Conditions for an energy difference from 2-RDM bounds: one C–N π bond and one C–O σ bond of cyanic acid with its O–C bond stretched to 2.95 Å

Cyanic acid (CHNO, SMILES OC#N), with its O–C bond stretched from 1.28 to 2.95 Å. Bond lengths in Å: C–N 1.14. We keep 4 electrons in 4 localized RHF/cc-pVDZ orbitals, and freeze the other 18. Filled in the mean field: 1 = σ(O–C), 2 = π(C–N). Empty: 3 = π*(C–N), 4 = σ*(O–C).

H = Σ h_pq E_pq + ½ Σ (pq|rs)(E_pq E_rs − δ_qr E_ps), where E_pq = a_p†a_q + b_p†b_q, and a and b annihilate up and down electrons. Our bounds are for this finite model, defined by these rounded integrals, with h_pq = h_qp, (pq|rs) = (qp|rs) = (rs|pq) and all others zero. All energies are in millihartree.
h11 = −1541, h22 = −1617, h33 = −1262, h44 = −1321, h12 = 3, h13 = 1, h14 = 272, h23 = −107, h24 = 2, h34 = 1
(11|11) = 454, (11|22) = 311, (11|33) = 351, (11|44) = 433, (22|22) = 538, (22|33) = 530, (22|44) = 261, (33|33) = 556, (33|44) = 288, (44|44) = 513
(12|12) = 18, (13|13) = 36, (14|14) = 204, (23|23) = 152, (24|24) = 8, (34|34) = 18
(11|14) = −54, (11|23) = 87, (11|24) = 1, (22|12) = −2, (22|14) = −115, (22|23) = −42, (22|24) = −2, (22|34) = 1, (33|12) = −1, (33|13) = 1, (33|14) = −137, (33|23) = −19, (33|24) = −2, (44|12) = 2, (44|13) = 1, (44|14) = 81, (44|23) = 52, (44|24) = 2, (44|34) = −1
(12|13) = 25, (12|14) = 2, (12|23) = 1, (12|24) = −11, (12|34) = −17, (13|24) = −15, (13|34) = −24, (14|23) = −46, (14|24) = 2, (23|24) = 1, (23|34) = −1, (24|34) = 10

Let Δ be the energy of the lowest doublet with 3 electrons less that of the lowest singlet with 4, which is an ionization energy within these orbitals. The difference of two lower bounds only estimates Δ. A rigorous window takes each lower bound against the other state's upper bound, so its width is the sum of the two gaps. Which conditions narrow it? The variational 2-RDM (two-electron reduced density matrix) lower bound, or bootstrap, is a semidefinite program. Its unknowns are the one- and two-body moments (expectation values), and it minimizes ⟨H⟩ under conditions that the true state meets. The moments that it finds, the minimizer, need not be those of any state. They can be taken real, and averaged over spin rotations. For an open shell, averaging over rotations makes the program smaller but the bound weaker. We start with the sum rules ⟨N⟩ = 4, ⟨E_pq N⟩ = 4⟨E_pq⟩ and ⟨S²⟩ = 0 for the singlet, or ⟨N⟩ = 3, ⟨E_pq N⟩ = 3⟨E_pq⟩ and ⟨S²⟩ = ¾ for the doublet, and with ⟨O†O⟩ ≥ 0 for every O that removes two electrons (the P condition), adds two (Q) or moves one (G). At each step we try further conditions, going on to larger ones, up to a limit, if none gains much. We shortlist them by their results, and from that list keep for both states the cheapest that narrows the window at least three quarters as much as the best. Where a cost differs between the states we give the larger.

For orbital 1, say, α1 = a1†a1, β1 = b1†b1, α1′ = 1 − α1, n1 = E11, m1 = 2 − n1, q1 = n1 − 1, S1 is its spin, and z1, s1 and d1 project on zero, single and double occupation. Numbers are computed in floating point unless they are called proved. Proved bounds are rounded outwards. Unproved energies and gains can be off by 1 in their last digit, as we round them so that they add up. Working uses the printed numbers, an expectation value given without working uses the unrounded moments, and a 0 may be a small number rounded.

The upper bounds come from trial states. Their main configurations are given as the number of electrons in each orbital, with their weights rounded down.
With 4 electrons, the lowest singlet eigenvector is at −4269.798, with 2200 67.4%, 0202 22.7%, 1201 4.7%, 2020 2.1%, 1111 1.7%, 0022 0.76%.
With 3 electrons, the lowest doublet eigenvector is at −3738.332, with 2100 84.5%, 0102 9.0%, 1101 4.6%, 2010 0.79%, 1011 0.50%, 0210 0.21%.
They put Δ at 531.466.

Step 1. P, Q and G leave gaps of 5.011 and 6.397. So the difference of the two lower bounds has an error of −1.386, and the window on Δ has width 11.408.

We look at the singlet. We show a few of the moments, rounded, in units of 10⁻⁴. We mostly pick ones that differ a lot from the trial state's, or that a test below depends on.
moment | meaning | trial state | minimizer
d3 | π*(C–N) doubly occupied | 307 | 405
m2 | holes in π(C–N) | 812 | 1048
m2n4 | holes in π(C–N) times electrons in σ*(O–C) | 540 | 854
S1·S3 | spin correlation of σ(O–C) and π*(C–N) | −36 | 37
S2·S4 | spin correlation of π(C–N) and σ*(O–C) | −36 | −113
E32 | an electron from π(C–N) to π*(C–N) | 661 | 577
E32² | a pair from π(C–N) to π*(C–N) | −3410 | −3707
Against the trial state, the minimizer changes the terms of H that move no electrons by +3.59. Among the others, it saves most on moving a pair from π(C–N) to π*(C–N) (−4.51), then an electron from π(C–N) to π*(C–N) (−2.48), then a pair from σ(O–C) to π*(C–N) (−2.46).

To find the numbered tests, we scan thousands of simple inequalities at the minimizer, and pick a few that it breaks, favouring short ones with a large estimated gain.

(1) W = S3·S4 − S1·S3 vanishes unless π*(C–N) has an unpaired electron. If only orbital 4 has one too, W ≥ −¾, and if only 1 has, W ≥ −¼. If both have, W is 0 in the quartet and ±½√3 in the doublets. So, rounding down, W ≥ −⅞ s3.
⟨⅞ s3 + S3·S4 − S1·S3⟩ = ⅞(85) + (−85) − 37 ≈ −48, which is impossible. The trial state gives 89. Mixing in 48/137 ≈ 35% of the trial state would repair it, so alone it can close at most that much of the gap.

We look at the doublet.
moment | meaning | trial state | minimizer
n4 | electrons in σ*(O–C) | 2332 | 2139
q2 | excess electrons in π(C–N) | −112 | 515
s2 | π(C–N) singly occupied | 9844 | 9360
m1n3 | holes in σ(O–C) times electrons in π*(C–N) | 168 | 583
E32² | a pair from π(C–N) to π*(C–N) | 0 | −472
Against the trial state, the minimizer changes the terms of H that move no electrons by +7.49. Among the others, it saves most on moving a pair from π(C–N) to π*(C–N) (−7.17), then two electrons from σ(O–C) and π(C–N) to π*(C–N) and σ*(O–C) (−5.23), then an electron from π(C–N) to π*(C–N) (−3.66).

(2) X = m1 − n4, or 2 less the electrons in σ(O–C) and σ*(O–C), takes integer values, so X² ≥ X.
⟨X⟩ = ⟨m1 − n4⟩ = 3053 − 2139 = 914
⟨X²⟩ = ⟨m1 + n4 + 2 z1 + 2 d4 − 2 m1n4⟩ = 3053 + 2139 + 2(886) + 2(967) − 2(4138) = 622
⟨½X(X − 1)⟩ = ½(622) − ½(914) = −146, which is impossible. The trial state gives 39.

(3) An odd number of electrons in π*(C–N) and σ*(O–C) leaves a net spin. With Y = 2 m1 − n3 − n4 − 1 and T = S3 + S4, Y + 2Tz is odd, so its square is at least 1, and averaging over rotations gives 3Y² + 4T² ≥ 3.
⟨Y²⟩ = ⟨1 + 3 n3 + 3 n4 + 8 z1 + 2 d3 + 2 d4 − 4 m1n3 − 4 m1n4 + 2 n3n4⟩ = 10000 + 3(399) + 3(2139) + 8(886) + 2(145) + 2(967) − 4(583) − 4(4138) + 2(247) = 8536
⟨T²⟩ = ⟨¾ s3 + ¾ s4 + 2 S3·S4⟩ = ¾(109) + ¾(204) + 2(4) ≈ 243
⟨3Y² + 4T² − 3⟩ = 3(8536) + 4(243) − 30000 = −3420, which is impossible. The trial state gives 1400. So alone it can close at most 3420/4820 ≈ 71% of the gap.

Erdahl's T1 condition is ⟨O†O + OO†⟩ ≥ 0 for any sum O of products of three annihilators. The three-body terms cancel. T2 is like T1, but for products of a creator followed by two annihilators. Braces limit O to some orbitals. Three sets in braces give the orbitals for each of O's three factors. We can ask that a few orbitals have a positive reduced density matrix, with only the electron numbers and spins that the other orbitals can complete. Its higher moments are new unknowns, shared with any other condition on those orbitals.
A condition's cost is its number of Lagrange multipliers: one for an equation or inequality, and r(r + 1)/2 for each spin block with r rows, which makes 424 for P, Q and G. Its gain is the rise in the bound when we add it and solve again.
To search for good orbitals for a type of condition, we estimate the gains of many choices for one state, solve with up to three of the most promising, and list the best for that state. Other candidates may just take the orbitals of a numbered test. In all we solve with 15 conditions, and list 9.
condition | cost | singlet's gain | doublet's gain | error | width
(1) alone | 1 | 0.384 | 0.000 | −1.770 | 11.024
(3) alone | 1 | 0.000 | 1.204 | −0.182 | 10.204
T1 on {2,3} | 3 | 0.370 | 1.868 | +0.112 | 9.170
(2) for every choice of orbitals | 6 | 0.287 | 1.239 | −0.434 | 9.882
T1 on {1}{3}{2,3} | 7 | 0.623 | 0.000 | −2.009 | 10.785
(3) for every choice of orbitals | 12 | 0.000 | 1.204 | −0.182 | 10.204
T2 on {1,4}†{2}{4} | 13 | 0.000 | 0.756 | −0.630 | 10.652
density matrix of {1,4} | 15 | 0.538 | 1.522 | −0.402 | 9.348
(1) for every choice of orbitals | 24 | 0.384 | 0.000 | −1.770 | 11.024
We keep T1 on {2,3}, and the gaps become 4.641 and 4.529.

Step 2. The singlet has the larger gap.
moment | meaning | trial state | minimizer
d3 | π*(C–N) doubly occupied | 307 | 395
S1·S2 | spin correlation of σ(O–C) and π(C–N) | −120 | −62
S1·S3 | spin correlation of σ(O–C) and π*(C–N) | −36 | 29
S3·S4 | spin correlation of π*(C–N) and σ*(O–C) | −120 | −80
E32² | a pair from π(C–N) to π*(C–N) | −3410 | −3737

The negative eigenvalues of the whole T1 matrix, over spin orbitals, add up to −1140 in those units, with most weight on products of the orbitals 123 (29%), 234 (17%), 134 (15%) and 124 (13%). Those of T2 add up to −6407, led by 3†13 (7%), 1†14 (7%), 3†34 (7%) and 4†23 (7%).

(4) The spin of σ*(O–C) can couple to π*(C–N) only while that holds one electron, and S3·S4 is −¾ in a singlet and ¼ in a triplet. So S3·S4 ≥ −¾ s3.
⟨¾ s3 + S3·S4⟩ = ¾(92) + (−80) = −11, which is impossible. The trial state gives 28.9.

(5) This tests the amplitude for moving an electron from σ(O–C) to σ*(O–C) with the T2 operators u = b3†a3a4 and v = b3†a1a3, writing (u,v) for ⟨u†v + vu†⟩.
(u,u) = ⟨α3β3′α4 + α3′β3α4′⟩ = ⟨½ n3 − d3 + ⅔ S3·S4⟩ = ½(883) − 395 + ⅔(−80) ≈ −6.8, which is already impossible
(v,v) = ⟨α1α3β3′ + α1′α3′β3⟩ = ⟨½ n3 − d3 + ⅔ S1·S3⟩ = ½(883) − 395 + ⅔(29) ≈ 66
(u,v) = ⟨−a4†a1α3 + a4†a1β3⟩ = ⟨⅙ E41n3 + ⅓ E31E43⟩ = ⅙(78) + ⅓(143) ≈ 61
For O = 2u − v, (O,O) = 4(−6.8) + 66 − 4(61) ≈ −205, which is impossible. The trial state gives 1.3.

Doublet or quartet limits O to that spin.
We solve with 15 conditions, and list 8.
condition | cost | singlet's gain | doublet's gain | error | width
(5) alone | 1 | 0.898 | 0.000 | −0.786 | 8.272
T1 on {1,4} | 3 | 0.178 | 0.136 | +0.070 | 8.856
(4) for every choice of orbitals | 12 | 0.059 | 0.000 | +0.053 | 9.111
T2 on {3}†{3}{1,4} | 13 | 0.901 | 0.000 | −0.789 | 8.269
T2 on {1,4}†{2}{4} | 13 | 0.000 | 0.587 | +0.699 | 8.583
density matrix of {3,4} | 15 | 0.059 | 0.000 | +0.053 | 9.111
doublet T2 on {2,3}†{4}{1,4} | 21 | 0.748 | 0.002 | −0.634 | 8.420
T1 on {2}{1,4}{2,3} | 24 | 1.898 | 1.350 | −0.436 | 5.922
We keep T1 on {2}{1,4}{2,3}, and the gaps become 2.743 and 3.179. The window is narrower, but the two errors cancel less well than before.

Step 3. The doublet has the larger gap.
moment | meaning | trial state | minimizer
q2 | excess electrons in π(C–N) | −112 | 242
s2 | π(C–N) singly occupied | 9844 | 9443
S2·S4 | spin correlation of π(C–N) and σ*(O–C) | −20 | 121
E21² | a pair from σ(O–C) to π(C–N) | −84 | −291
E32² | a pair from π(C–N) to π*(C–N) | 0 | −341

(6) This tests the amplitude for moving a pair from σ(O–C) to σ*(O–C) with the T1 operators u = a2b2a3, v = a1b1a3 and w = a3a4b4.
(u,u) = ⟨α2β2α3 + α2′β2′α3′⟩ = ⟨½ − ½ q2 − ½ s2 + ½ q2n3⟩ = 31
(v,v) = ⟨α1β1α3 + α1′β1′α3′⟩ = ⟨½ n3 + z1 − ½ m1n3⟩ = 965
(w,w) = ⟨α3α4β4 + α3′α4′β4′⟩ = ⟨1 − ½ n3 − n4 + d4 + ½ n3n4⟩ = 8687
(u,v) = ⟨a2†b2†b1a1⟩ = ⟨½ E21²⟩ = −145
(u,w) = ⟨a4†b4†b2a2⟩ = ⟨½ E42²⟩ = 64
(v,w) = ⟨a4†b4†b1a1⟩ = ⟨½ E41²⟩ = −2724
For O = 4u + 3v + w, (O,O) = 16(31) + 9(965) + 8687 + 24(−145) + 8(64) + 6(−2724) = −1444, which is impossible. The trial state gives 808. So alone it can close at most 1444/2252 ≈ 64% of the gap.

(7) The spin of π(C–N) can couple to σ*(O–C) only while that holds one electron. So S2·S4 ≤ ¼ s4.
⟨¼ s4 − S2·S4⟩ = ¼(298) − 121 = −46.5, which is impossible. The trial state gives 148. So alone it can close at most 46.5/194.5 ≈ 24% of the gap.

T2′ extends T2 by letting each of its two squares add its own single annihilators, on any of the same orbitals, to O.
We solve with 24 conditions, and list 11.
condition | cost | singlet's gain | doublet's gain | error | width
(7) alone | 1 | 0.000 | 0.010 | −0.426 | 5.912
(6) alone | 1 | 0.000 | 0.162 | −0.274 | 5.760
T1 on {1,2} | 3 | 0.000 | 0.000 | −0.436 | 5.922
T2 on {4}†{4}{2,4} | 7 | 0.000 | 0.000 | −0.436 | 5.922
doublet T2 on {4}†{2}{1,4} | 10 | 0.000 | 0.052 | −0.384 | 5.870
density matrix of {1,2} | 15 | 0.000 | 0.170 | −0.266 | 5.752
T1 on {4}{1,4}{2,3} | 24 | 0.669 | 0.323 | −0.782 | 4.930
T1 on {1,2,4} | 37 | 0.245 | 0.486 | −0.195 | 5.191
T2′ on {2,3}†{2}{3} | 39 | 0.000 | 0.054 | −0.382 | 5.868
T2 on {3}†{1,4}{2,3} | 46 | 0.164 | 0.246 | −0.354 | 5.512
density matrix of {1,2,3} | 78 | 1.132 | 2.109 | +0.541 | 2.681
We keep the density matrix of {1,2,3}, and the gaps become 1.611 and 1.070. The window is narrower, but the two errors cancel less well than before.

Step 4. The singlet has the larger gap.
moment | meaning | trial state | minimizer
m2 | holes in π(C–N) | 812 | 878
m2n4 | holes in π(C–N) times electrons in σ*(O–C) | 540 | 679
E41 | an electron from σ(O–C) to σ*(O–C) | 1096 | 1083
E21E43 | electrons from σ(O–C) to π(C–N) and from π*(C–N) to σ*(O–C) | 1486 | 1759
E41E32 | electrons from σ(O–C) to σ*(O–C) and from π(C–N) to π*(C–N) | 520 | 829

(8) This tests the amplitude for moving two electrons from σ(O–C) and π*(C–N) to π(C–N) and σ*(O–C) with the T2 operators u = b4†a1a4, v = b3†a2a4 and w = b2†a3a4.
(u,u) = ⟨α1α4β4′ + α1′α4′β4⟩ = ⟨½ n4 − d4 + ⅔ S1·S4⟩ = 103
(v,v) = ⟨α2β3′α4 + α2′β3α4′⟩ = ⟨½ n4 + ¼ m2n3 − ¼ m2n4 − ¼ n3n4 + ⅓ S2·S3 + ⅓ S2·S4 + ⅓ S3·S4⟩ = 2698
(w,w) = ⟨β2′α3α4 + β2α3′α4′⟩ = ⟨1 − ½ m2 − ½ n3 − ½ n4 + ¼ m2n3 + ¼ m2n4 + ¼ n3n4 + ⅓ S2·S3 + ⅓ S2·S4 + ⅓ S3·S4⟩ = 7086
(u,v) = ⟨−a2†b4†b3a1⟩ = ⟨−⅓ E21E43 − ⅙ E41E23⟩ = −509
(u,w) = ⟨−a3†b4†b2a1⟩ = ⟨−⅓ E31E42 − ⅙ E41E32⟩ = −745
(v,w) = ⟨−a3†b3†b2a2⟩ = ⟨−½ E32²⟩ = 1727
For O = 15u + 2v + w, (O,O) = 225(103) + 4(2698) + 7086 + 60(−509) + 30(−745) + 4(1727) = −4929, which is impossible. The trial state gives 1625. So alone it can close at most 4929/6554 ≈ 75% of the gap.

We solve with 13 conditions, and list 6.
condition | cost | singlet's gain | doublet's gain | error | width
(8) alone | 1 | 0.182 | 0.000 | +0.359 | 2.499
T1 on {1,4} | 3 | 0.063 | 0.000 | +0.478 | 2.618
(8) for every choice of orbitals | 24 | 0.278 | 0.000 | +0.263 | 2.403
doublet T2 on {2,3}†{1,4}{1,4} | 36 | 0.569 | 0.040 | +0.012 | 2.072
T1 on {1,2,4} | 37 | 0.091 | 0.186 | +0.636 | 2.404
T1 on {4}{1,2,4}{1,3,4} | 61 | 0.771 | 0.129 | −0.101 | 1.781
We keep T1 on {4}{1,2,4}{1,3,4}, and the gaps become 0.840 and 0.941.

Step 5. The doublet has the larger gap.
moment | meaning | trial state | minimizer
q2 | excess electrons in π(C–N) | −112 | 8
s2 | π(C–N) singly occupied | 9844 | 9715
m1q2 | holes in σ(O–C) times excess electrons in π(C–N) | −14 | 118
E32² | a pair from π(C–N) to π*(C–N) | 0 | −85
E21E42 | electrons from σ(O–C) to π(C–N) and from π(C–N) to σ*(O–C) | 3290 | 3362

(9) This tests the amplitude for moving an electron from σ(O–C) to σ*(O–C) with the T1 operators u = a1b2a4, v = a1b1a2 and w = a2a4b4.
(u,u) = ⟨α1β2α4 + α1′β2′α4′⟩ = ⟨¼ m1 + ¼ n4 − ¼ m1q2 − ¼ m1n4 + ¼ q2n4 − ⅓ S1·S2 + ⅓ S1·S4 − ⅓ S2·S4⟩ = 240
(v,v) = ⟨α1β1α2 + α1′β1′α2′⟩ = ⟨½ − ½ m1 + ½ q2 + z1 − ½ m1q2⟩ = 4652
(w,w) = ⟨α2α4β4 + α2′α4′β4′⟩ = ⟨½ − ½ q2 − ½ n4 + d4 + ½ q2n4⟩ = 4723
(u,v) = ⟨a4†b2†b1a2⟩ = ⟨⅙ E41 + ⅙ E41q2 + ⅓ E21E42⟩ = 969
(u,w) = ⟨−a2†b4†b2a1⟩ = ⟨−⅙ E41 − ⅙ E41q2 − ⅓ E21E42⟩ = −969
(v,w) = ⟨a4†b4†b1a1⟩ = ⟨½ E41²⟩ = −2743
For O = 8u − v + w, (O,O) = 64(240) + 4652 + 4723 − 16(969) + 16(−969) − 2(−2743) = −787, which is impossible. The trial state gives 708.

We solve with 14 conditions, and list 8.
condition | cost | singlet's gain | doublet's gain | error | width
T1 on {1,3,4} | 37 | 0.015 | 0.000 | −0.116 | 1.766
T1 on {1,2,4} | 37 | 0.000 | 0.060 | −0.041 | 1.721
T2 on {1,4}†{2}{1,4} | 46 | 0.000 | 0.007 | −0.094 | 1.774
density matrix of {1,2,4} | 78 | 0.287 | 0.151 | −0.237 | 1.343
T2′ on {1,2} | 81 | 0.000 | 0.000 | −0.101 | 1.781
quartet T2 on {1,3,4}†{1,3,4}{2,3,4} | 171 | 0.081 | 0.252 | +0.070 | 1.448
all of T1 | 220 | 0.727 | 0.452 | −0.376 | 0.602
T2′ on {1,3,4}†{2}{1,3,4} | 396 | 0.015 | 0.101 | −0.015 | 1.665
We keep all of T1, and the gaps become 0.113 and 0.489. The window is narrower, but the two errors cancel less well than before.

For comparison, P, Q and G would leave 0.186 and 1.523 with all of T1 at a cost of 220, or 0.011 and 0.589 with all of T2′ at a cost of 2928.

For the member of the multiplet with Sz = S, which S₊ annihilates, instead of the average over rotations, P, Q and G alone would cost 1156 and leave an energy gap of 0.113 for the doublet.

For the conditions that we kept, the Lagrange multipliers write H as a constant plus terms with nonnegative expectation values (a sum-of-squares certificate, too long to print). Rounding them and the trial states, checking in exact arithmetic and rounding the result outwards proves −4269.912 ≤ E(singlet) ≤ −4269.798 and −3738.821 ≤ E(doublet) ≤ −3738.332.
So 530.977 ≤ Δ ≤ 531.580.